Two-electron density-matrix bounds for ScCl₂, (7e, 9o)

The model geometry is C2v, with these bond lengths in Å: each Sc–Cl 2.27. Angle: Cl1–Sc–Cl2 129°. H is the Coulomb Hamiltonian of 7 electrons in the 9 natural orbitals of a ²A₁ CASSCF/cc-pVDZ solution, with 24 inner orbitals (11 a₁, 1 a₂, 4 b₁, 8 b₂) kept full. This finite model is defined by its integrals in double precision, and its lower bounds say nothing about the continuum.

Orbitals (C2v labels; main atomic weights; outer means beyond the valence shells):
1 (a₂): π(Sc–Cl); Cl 3p 94%
2 (a₁): mixed; Cl 3p 84%, Cl 3s 11%
3 (b₂): nonbonding; Cl 3p 90%, Cl 3s 9%
4 (a₁): Sc 3d
5 (a₁), 6 (b₂), 7 (a₂), 8 (b₁), 9 (a₁): outer Cl d

The determinant Φ with occupations |222100000⟩ and unpaired spins up lies at −1678.9545 hartree. E is H's lowest doublet eigenvalue, in millihartree (mEh) from there, and −E will be called the correlation energy. How closely does each positivity condition bound E, and what does it forbid?

Energy bounds are rounded outwards (lower ones down, upper ones up). The gaps and percentages that follow come from the printed numbers, and are rounded down where marked ≥.

⟨H⟩ is linear in the one- and two-electron density matrices (the moments), so its minimum under conditions that every state obeys is a lower bound, here certified in interval arithmetic. The minimizing moments are called the optimum. With annihilators a, occupations n = a†a and their total N, ⟨B†B⟩ ≥ 0 for any linear combination B of monomials aa (D), a†a† (Q) or a†a (G). For aaa (T1) or a†aa (T2), the three-electron terms cancel in ⟨B†B + BB†⟩ ≥ 0. With S_z = S = 1/2, the sum rules are ⟨X(N↑ − 4)⟩ = ⟨X(N↓ − 3)⟩ = ⟨XS₊⟩ = 0 for X = 1 or a†a. They fix 6 ↑↑, 12 ↑↓ and 3 ↓↓ electron pairs, and 10, 30 and 15 hole pairs. The 1,279 distinct moments fill blocks of these sizes.
operators | A₁ | A₂ | B₁ | B₂
D, Q, ΔS_z = 0 | 25 | 20 | 16 | 20
D, Q, ΔS_z = ±1 | 8 | 10 | 8 | 10
G, ΔS_z = 0 | 50 | 40 | 32 | 40
G, ΔS_z = ±1 | 25 | 20 | 16 | 20
T1, ΔS_z = ±1/2 | 80 | 82 | 80 | 82
T1, ΔS_z = ±3/2 | 16 | 22 | 24 | 22
T2, ΔS_z = ±1/2 | 276 | 264 | 249 | 264
T2, ΔS_z = ±3/2 | 80 | 82 | 80 | 82

H couples Φ by V = 113 mEh to a function with occupations |211111000⟩ that lies Δ = 2380 above it, so those two alone reach about Δ/2 − √(V² + Δ²/4) = −5.4. Full CI (1,536 ²A₁ functions) gives a state Ψ with the leading weights |222100000⟩ 0.981, |211111000⟩ 0.0037, |211100110⟩ 0.0022, |112110100⟩ 0.0014, |121101100⟩ 0.0012, |202120000⟩ 0.0012 and occupations 1.992, 1.985, 1.985, 1.000, 0.011, 0.009, 0.008, 0.008, 0.002. Ψ proves E ≤ −38.0984 and is numerically exact, so a lower bound's gap to that is its own slack. Among cheaper upper bounds, CISD (109 functions) gives −37.66, CISDT (457 functions) gives −37.69 and CISDTQ (1,014 functions) gives −38.0974, with excitations counted by orbital occupations.

In the ladder, Pauli caps each spin orbital at one electron. An eigenvalue is the least value of a condition's mean square over B with coefficients of norm 1, and the last column has those below −10⁻⁵ of the next two conditions, at each optimum.
conditions | E ≥ | gap | gap over −E | seconds | eigenvalues
D | −3283 | 3244.9016 | 8517% | 2.0 | Q −2.5, G −8.9
D+Pauli | −1756 | 1717.9016 | 4509% | 2.0 | Q −1.0, G −4.5
DQ | −117.3 | 79.2016 | 208% | 2.5 | G −0.17, T1 −0.044
DG | −42.61 | 4.5116 | 12% | 3.5 | Q −0.0094, T1 −0.0094
DQG | −41.44 | 3.3416 | 8.8% | 4.0 | T1 −0.0020, T2 −0.0033
DQG+T1 | −39.749 | 1.6506 | 4.3% | 6.3 | T2 −0.0017
DQG+T2 | −38.1172 | 0.0188 | 0.049% | 42 | –
DQG+T1+T2 | −38.1172 | 0.0188 | 0.049% | 48 | –

D alone lets orbital 3 [nonbonding] hold 3.44 electrons, and Pauli closes 47% of the D gap.

The D+Pauli optimum violates Q, for example on orbitals 3 [nonbonding] and 4 [Sc 3d]. For B = a†₃↑a†₄↑, B†B = (1−n₃↑)(1−n₄↑) = 1 − n₃↑ − n₄↑ + n₃↑n₄↑ has the rounded mean 0.000 in Ψ, but −0.967 in that optimum. In all, Q closes 95% of the D+Pauli gap. Imposing this inequality alone gives E ≥ −1638, or 7.2% of the gain from Q. All of Q on these 2 orbitals gives E ≥ −1468, or 18% of that gain.

The DQ optimum violates G, for example on orbitals 2 [mixed] and 3 [nonbonding]. Take B₁ = a†₃↑a₂↑ and B₂ = a†₂↓a₃↓.
rounded mean of | Ψ | DQ
B₁†B₁ = n₂↑(1−n₃↑) = n₂↑ − n₂↑n₃↑ | 0.008 | −0.005
B₂†B₂ = (1−n₂↓)n₃↓ = n₃↓ − n₂↓n₃↓ | 0.007 | −0.005
B₁†B₂ = a†₂↑a₃↑a†₂↓a₃↓ = a†₂↑a†₂↓a₃↓a₃↑ | 0.003 | 0.012
The last column's −0.005 for B₁ is already impossible, and the cross term makes it worse. For B = B₁ − B₂, ⟨B†B⟩ = −0.005 − 0.005 − 2×0.012 = −0.034, against 0.009 in Ψ. In all, G closes 96% of the DQ gap. Imposing this 2×2 block alone gives E ≥ −116.4, or 1.2% of the gain from G. All of G on these 2 orbitals gives E ≥ −113.7, or 4.7% of that gain.

The DG optimum violates Q, for example on orbitals 2 [mixed], 3 [nonbonding] and 5 [outer Cl d]. Take B₁ = a†₅↑a†₅↓, B₂ = a†₃↑a†₃↓ and B₃ = a†₂↑a†₂↓.
rounded mean of | Ψ | DG
B₁†B₁ = (1−n₅↑)(1−n₅↓) = 1 − n₅↑ − n₅↓ + n₅↑n₅↓ | 0.9911 | 0.9918
B₂†B₂ = (1−n₃↑)(1−n₃↓) = 1 − n₃↑ − n₃↓ + n₃↑n₃↓ | 0.0032 | 0.0029
B₃†B₃ = (1−n₂↑)(1−n₂↓) = 1 − n₂↑ − n₂↓ + n₂↑n₂↓ | 0.0030 | 0.0028
B₁†B₂ = a₅↓a₅↑a†₃↑a†₃↓ = a†₃↑a†₃↓a₅↓a₅↑ | −0.0337 | −0.0407
B₁†B₃ = a₅↓a₅↑a†₂↑a†₂↓ = a†₂↑a†₂↓a₅↓a₅↑ | −0.0343 | −0.0398
B₂†B₃ = a₃↓a₃↑a†₂↑a†₂↓ = a†₂↑a†₂↓a₃↓a₃↑ | 0.0030 | −0.0018
For B = B₁ + 9B₂ + 9B₃, the last column gives ⟨B†B⟩ = 0.9918 + 81×0.0029 + 81×0.0028 − 18×0.0407 − 18×0.0398 − 162×0.0018 = −0.2871, against 0.7553 in Ψ. In all, Q closes 26% of the DG gap. Imposing this 3×3 block alone gains next to nothing. All of Q on these 3 orbitals gains next to nothing.

The DQG optimum violates T1, for example on orbitals 4 [Sc 3d] and 5, 6 [outer Cl d]. For B = a₆↑a₅↑a₄↑ (braces are anticommutators), {B†, B} = n₄↑n₅↑n₆↑ + (1−n₄↑)(1−n₅↑)(1−n₆↑) = 1 − n₄↑ − n₅↑ − n₆↑ + n₄↑n₅↑ + n₄↑n₆↑ + n₅↑n₆↑ has the mean 0.0001 in Ψ, but −0.0009 in that optimum. In all, T1 closes 51% of the DQG gap. Imposing this inequality alone gains next to nothing. All of T1 on these 3 orbitals gains next to nothing.

The DQG optimum violates T2, for example on orbitals 1 [π(Sc–Cl)] and 7, 8 [outer Cl d]. Take B₁ = a†₇↓a₈↑a₁↑ and B₂ = a†₈↓a₇↑a₁↑.
rounded mean of | Ψ | DQG
{B₁†, B₁} = n₁↑(1−n₇↓)n₈↑ + (1−n₁↑)n₇↓(1−n₈↑) = n₇↓ − n₁↑n₇↓ + n₁↑n₈↑ − n₇↓n₈↑ | 0.0019 | 0.0009
{B₂†, B₂} = n₁↑n₇↑(1−n₈↓) + (1−n₁↑)(1−n₇↑)n₈↓ | 0.0019 | 0.0008
{B₁†, B₂} = −[n₁↑ + (1−n₁↑)]a†₈↑a†₈↓a₇↓a₇↑ = −a†₈↑a†₈↓a₇↓a₇↑ | −0.0014 | −0.0020
In the last column the cross term's size exceeds the Cauchy–Schwarz limit √(0.0009×0.0008) = 0.0008. For B = B₁ + B₂, ⟨B†B + BB†⟩ = 0.0009 + 0.0008 − 2×0.0020 = −0.0023, against 0.0010 in Ψ. In all, T2 closes 99.4% of the DQG gap. Imposing this 2×2 block alone gives E ≥ −41.39, or 1.5% of the gain from T2. All of T2 on these 3 orbitals gives E ≥ −41.38, or 1.8% of that gain.

The DQG+T1 optimum violates T2, for example on orbitals 4 [Sc 3d] and 9 [outer Cl d]. For B = a†₉↓a₄↓a₄↑, {B†, B} = n₄↑n₄↓(1−n₉↓) + (1−n₄↑)(1−n₄↓)n₉↓ = n₉↓ + n₄↑n₄↓ − n₄↑n₉↓ − n₄↓n₉↓ has the rounded mean 0.0000 in Ψ, but −0.0002 in that optimum. In all, T2 closes 99% of the DQG+T1 gap. Imposing this inequality alone gives E ≥ −39.735, or 0.9% of the gain from T2. All of T2 on these 2 orbitals gives E ≥ −39.726, or 1.4% of that gain.

The optima's moments, here and above, are uncertified. In this selection, n with no arrow counts both spins, and S is an orbital's spin.
rounded mean of | Ψ | DQG+T1+T2 | DQG+T1 | DQG | DQ
n₁ | 1.992 | 1.992 | 1.991 | 1.990 | 1.967
n₂ | 1.985 | 1.985 | 1.984 | 1.985 | 1.973
n₃ | 1.985 | 1.985 | 1.984 | 1.984 | 1.971
n₄ | 1.000 | 1.000 | 1.000 | 0.999 | 0.982
n₅ | 0.011 | 0.011 | 0.012 | 0.012 | 0.026
n₆ | 0.009 | 0.009 | 0.010 | 0.010 | 0.024
n₇ | 0.008 | 0.008 | 0.009 | 0.009 | 0.023
n₈ | 0.008 | 0.008 | 0.008 | 0.009 | 0.021
n₉ | 0.002 | 0.002 | 0.003 | 0.003 | 0.014
a†₅↑a†₅↓a₂↓a₂↑ | −0.034 | −0.034 | −0.033 | −0.033 | −0.084
a†₅↑a†₅↓a₃↓a₃↑ | −0.034 | −0.034 | −0.034 | −0.035 | −0.054
a†₆↑a†₆↓a₃↓a₃↑ | −0.029 | −0.029 | −0.030 | −0.030 | −0.076
S₂·S₃ | −0.004 | −0.004 | −0.004 | −0.003 | −0.007

So −38.1172 ≤ E ≤ −38.0984. CISD provably holds at least 37.66/41.44 ≥ 90.8% of the correlation energy by DQG, and 37.66/38.1172 ≥ 98.8% by DQG+T1+T2.